Diamagnetism and the Landau bound combined

(a) A particle in the plane has H = Π² + V, where Π = p − A and ħ = 2m = 1. The field curl A is B = 3r/4 + 4, and V = r⁴/2. Enclose its lowest energy E₀ over all angular momenta.
(b) As in (a), with V = 2r⁴.

Bounds are rounded outwards (lower ones down, upper ones up). Gaps and percentages come from the rounded numbers as printed.

(a) As [Π₁, Π₂] = iB, Π² − B is a square. By the diamagnetic inequality also Π² ≥ div W − W² for any radial field W, with div W = W′ + W/r. Mixing them in shares θ and 1 − θ gives H ≥ U = V + θB + (1 − θ)(div W − W²).

θ = 1 has U = r⁴/2 + 3r/4 + 4, and so E₀ ≥ 4.

θ = 0 with W = r has
  U = r⁴/2 + (2 − r²) = r⁴/2 − r² + 2
  U − 3/2 = r⁴/2 − r² + 1/2 = (1/2)(r² − 1)² ≥ 0
so E₀ ≥ 3/2 = 1.5.

θ = 9/10 with W = 11r/4 + 1/4 has
  U = r⁴/2 + (9/10)(3r/4 + 4) + (1/10)(−121r²/16 − 11r/8 + 87/16 + 1/(4r)) = r⁴/2 − 121r²/160 + 43r/80 + 663/160 + 1/(40r)
  r(U − 43/10) = r⁵/2 − 121r³/160 + 43r²/80 − 5r/32 + 1/40 = (r − 3/5)²[(r − 1/4)²(r/2 + 3/5) + r²/4 + 21r/400 + 143/14000] + (1/70)(r − 37/50)² ≥ 0
so E₀ ≥ 43/10 = 4.3.

Upper bound. Take A azimuthal, of size r²/4 + 2r. Radial states see the potential 9r⁴/16 + r³ + 4r². The state ψ = e^(−a²r²/2) has ⟨rⁿ⁺²⟩/⟨rⁿ⟩ = (n + 2)/(2a²) and ⟨r⟩ = √π/(2a), and kinetic energy a². So ⟨H⟩ = a² + 9/(8a⁴) + 3√π/(4a³) + 4/a², which has a minimum near a = 1.58, and a = 8/5 gives E₀ ≤ 64/25 + 5625/32768 + 375√π/2048 + 25/16 < 4.619.

So 4.300 ≤ E₀ ≤ 4.619, a gap of 7.2% of ⟨Π²⟩ (4.45). Numerically (uncertified) E₀ ≈ 4.6118. On the same scale the lower bounds 4.000, 1.500 and 4.300 miss it by 14%, 70% and 7.0%, and the upper by 0.16%.

(b) θ = 1 has U = 2r⁴ + 3r/4 + 4, and so E₀ ≥ 4.

θ = 0 with W = r²/3 + 4r/3 has
  U = 2r⁴ + (−r⁴/9 − 8r³/9 − 16r²/9 + r + 8/3) = 17r⁴/9 − 8r³/9 − 16r²/9 + r + 8/3
  U − 21/8 = 17r⁴/9 − 8r³/9 − 16r²/9 + r + 1/24 = (r − 3/4)²(17r²/9 + 35r/18 + 2/27) + r²/432 + 5r/288 ≥ 0
so E₀ ≥ 21/8 > 2.62.

θ = 9/10 with W = 9r/2 has
  U = 2r⁴ + (9/10)(3r/4 + 4) + (1/10)(9 − 81r²/4) = 2r⁴ − 81r²/40 + 27r/40 + 9/2
  U − 22/5 = 2r⁴ − 81r²/40 + 27r/40 + 1/10 = (r − 5/8)²(2r² + 5r/2 + 32/125) + 251r²/4000 + 59r/3200 ≥ 0
so E₀ ≥ 22/5 = 4.4.

Upper bound. Take A azimuthal, of size r²/4 + 2r. Radial states see the potential 33r⁴/16 + r³ + 4r². The state ψ = e^(−a²r²/2) has ⟨rⁿ⁺²⟩/⟨rⁿ⟩ = (n + 2)/(2a²) and ⟨r⟩ = √π/(2a), and kinetic energy a². So ⟨H⟩ = a² + 33/(8a⁴) + 3√π/(4a³) + 4/a², which has a minimum near a = 1.69, and a = 5/3 gives E₀ ≤ 25/9 + 2673/5000 + 81√π/500 + 36/25 < 5.04.

So 4.40 ≤ E₀ ≤ 5.04, a gap of 14% of ⟨Π²⟩ (4.54). Numerically (uncertified) E₀ ≈ 5.024. On the same scale the lower bounds 4.00, 2.62 and 4.40 miss it by 23%, 53% and 14%, and the upper by 0.35%.